A quantum dot of twelve unit cubes in two layers

Layer 1:
· · A ·
· B C D
E F G ·

Layer 2:
· · H ·
· I J ·
· K L ·

Layers are stacked along z, with x to the right and y up the page. Bound the lowest eigenvalue λ of the continuum −∇² in the union of A to L, with ψ = 0 on its surface. How much does λ rise when one cube is removed?

Bounds, including those on each rise, are rounded outwards (lower ones down, upper ones up). Gaps and rises come from the printed bounds.

Enlarging the dot lowers λ, so the enclosing 4×3×2 box gives λ ≥ π²(1/16 + 1/9 + 1/4) ≥ 4.180. The ball of the same volume 12, with a radius just under 1.4203, lies lower too (Faber–Krahn), so λ ≥ π²/1.4203² ≥ 4.892. Along a wall-to-wall chord of length ℓ, the kinetic energy is at least π²/ℓ² per unit probability. Summed over the axis-parallel chords through a point, 1/ℓ² is 1/9 + 1/9 + 1/4 = 17/36 in C and G; 1/9 + 1/4 + 1/4 = 11/18 in B, F, J and L; 1/4 + 1/4 + 1/4 = 3/4 in I and K; 1/9 + 1/4 + 1 = 49/36 in A and H; 1/9 + 1 + 1 = 19/9 in D and E. So λ ≥ 17π²/36 ≥ 4.660.

A plane section, which costs at least its own lowest level (certified separately), can replace two of the chords. Each cube then pays for its section and for the chord normal to it.

normal | sections and their lower bounds | a cheapest cube | λ ≥
x | ACGHJL 3.56; BFIK 4.93; D, E 19.73 | C: 3.56 + π²/9 | 4.65
y | BCDIJ, EFGKL 4.69; AH 12.33 | C: 4.69 + π²/9 | 5.78
z | ABCDEFG 4.16; HIJKL 4.69 | A: 4.16 + π²/4 | 6.62

The inscribed 2×2×2 box BCFGIJKL gives λ ≤ 3π²/4 ≤ 7.403. A better trial state mixes the normalized ground states of four boxes, each extended by zero: u₁ on BCFGIJKL (2×2×2, level 7.403), u₂ on ACGHJL (1×3×2, level 13.44), u₃ on BCD (3×1×1, level 20.84) and u₄ on EFG (3×1×1, level 20.84). Where they overlap, (∫uᵢuⱼ, ∫∇uᵢ·∇uⱼ) is (0.486, 2.94) for u₁u₂; (0.291, 1.77) for u₁u₃ and u₁u₄; (0.307, 1.44) for u₂u₃; (0.0769, 0.359) for u₂u₄. These are rounded to the safe side, and ψ = 20u₁ + 2u₂ + u₃ + u₄ has ∫ψ² ≥ 469.6956 and ∫|∇ψ|² ≤ 3440.636, so λ ≤ 7.326.

Hersch's method gives each shared face its own number p, and adds p∫ψ² over that face to the energy on one side and −p∫ψ² on the other, which changes nothing in total. Each cube then separates into intervals with these Robin coefficients at their ends (∞ at walls), and λ is at least the lowest cube's level. The table gives each interval's two coefficients and its ground state, with rounded constants and coordinates measured within the cube, and adds up the exact levels, each rounded down.

cube | x ends: ground state | y | z | level ≥
A | (∞, ∞): sin(πx) | (−2.4, ∞): sinh(2.36(1−y)) | (∞, 0.2): sin(1.69z) | 9.86 − 5.56 + 2.85 = 7.15
B | (∞, −0.3): sin(1.35x) | (0, ∞): cos(πy/2) | (∞, 0): sin(πz/2) | 1.82 + 2.46 + 2.46 = 6.74
C | (0.3, 3.6): sin(1.41(1−x) + 0.37) | (0.3, 2.4): sin(1.30(1−y) + 0.50) | (∞, 0.3): sin(1.74z) | 1.98 + 1.69 + 3.03 = 6.70
D | (−3.6, ∞): sinh(3.59(1−x)) | (∞, ∞): sin(πy) | (∞, ∞): sin(πz) | −12.93 + 9.86 + 9.86 = 6.79
E | (∞, −3.6): sinh(3.59x) | (∞, ∞): sin(πy) | (∞, ∞): sin(πz) | −12.93 + 9.86 + 9.86 = 6.79
F | (3.6, 0): cos(1.24(1−x)) | (∞, 0): sin(πy/2) | (∞, 0.2): sin(1.69z) | 1.53 + 2.46 + 2.85 = 6.84
G | (0, ∞): cos(πx/2) | (∞, −0.3): sin(1.35y) | (∞, 0): sin(πz/2) | 2.46 + 1.82 + 2.46 = 6.74
H | (∞, ∞): sin(πx) | (−2.3, ∞): sinh(2.25(1−y)) | (−0.2, ∞): sin(1.43(1−z)) | 9.86 − 5.06 + 2.05 = 6.85
I | (∞, −0.4): sin(1.26x) | (0.1, ∞): sin(1.63(1−y)) | (0, ∞): cos(πz/2) | 1.59 + 2.66 + 2.46 = 6.71
J | (0.4, ∞): sin(1.79(1−x)) | (0.3, 2.3): sin(1.29(1−y) + 0.51) | (−0.3, ∞): sin(1.35(1−z)) | 3.20 + 1.66 + 1.82 = 6.68
K | (∞, 0): sin(πx/2) | (∞, −0.1): sin(1.50y) | (−0.2, ∞): sin(1.43(1−z)) | 2.46 + 2.26 + 2.05 = 6.77
L | (0, ∞): cos(πx/2) | (∞, −0.3): sin(1.35y) | (0, ∞): cos(πz/2) | 2.46 + 1.82 + 2.46 = 6.74

Hence λ ≥ 6.68, set by J, which beats the planes' 6.62. Subdividing tightens this. Each row below uses the optimal p on its grid for the lower bound, and Rayleigh–Ritz with piecewise triquadratic functions for the upper one. Graded parts grow as 1:3:5 from both ends.

parts per side | numbers p | functions | lower | upper | gap/upper | time
1 | 17 | 37 | 6.76 | 7.13 | 5.2% | 20 ms
2 equal | 212 | 499 | 6.85 | 7.05 | 2.8% | 60 ms
4 equal | 2000 | 4999 | 6.933 | 7.026 | 1.3% | 0.6 s
4 graded | 2000 | 4999 | 6.958 | 7.020 | 0.88% | 0.6 s
6 graded | 7092 | 18107 | 6.984 | 7.016 | 0.46% | 7.1 s

Removing a cube can only raise λ. The same method encloses the new level, here for seven of the cubes, favouring the well-occupied ones, beside the (uncertified) probability that each held before. Rises are measured from [6.984, 7.016].

removed | probability | lower | upper | rise
B | 12% | 9.82 | 10.10 | 39% to 45%
C, which cuts off D | 17% | 10.09 | 10.35 | 43% to 49%
G | 11% | 9.47 | 9.79 | 34% to 41%
H | 0.5% | 7.147 | 7.194 | 1.8% to 3.1%
I | 11% | 9.66 | 9.94 | 37% to 43%
J | 15% | 9.99 | 10.24 | 42% to 47%
K | 10% | 9.08 | 9.36 | 29% to 35%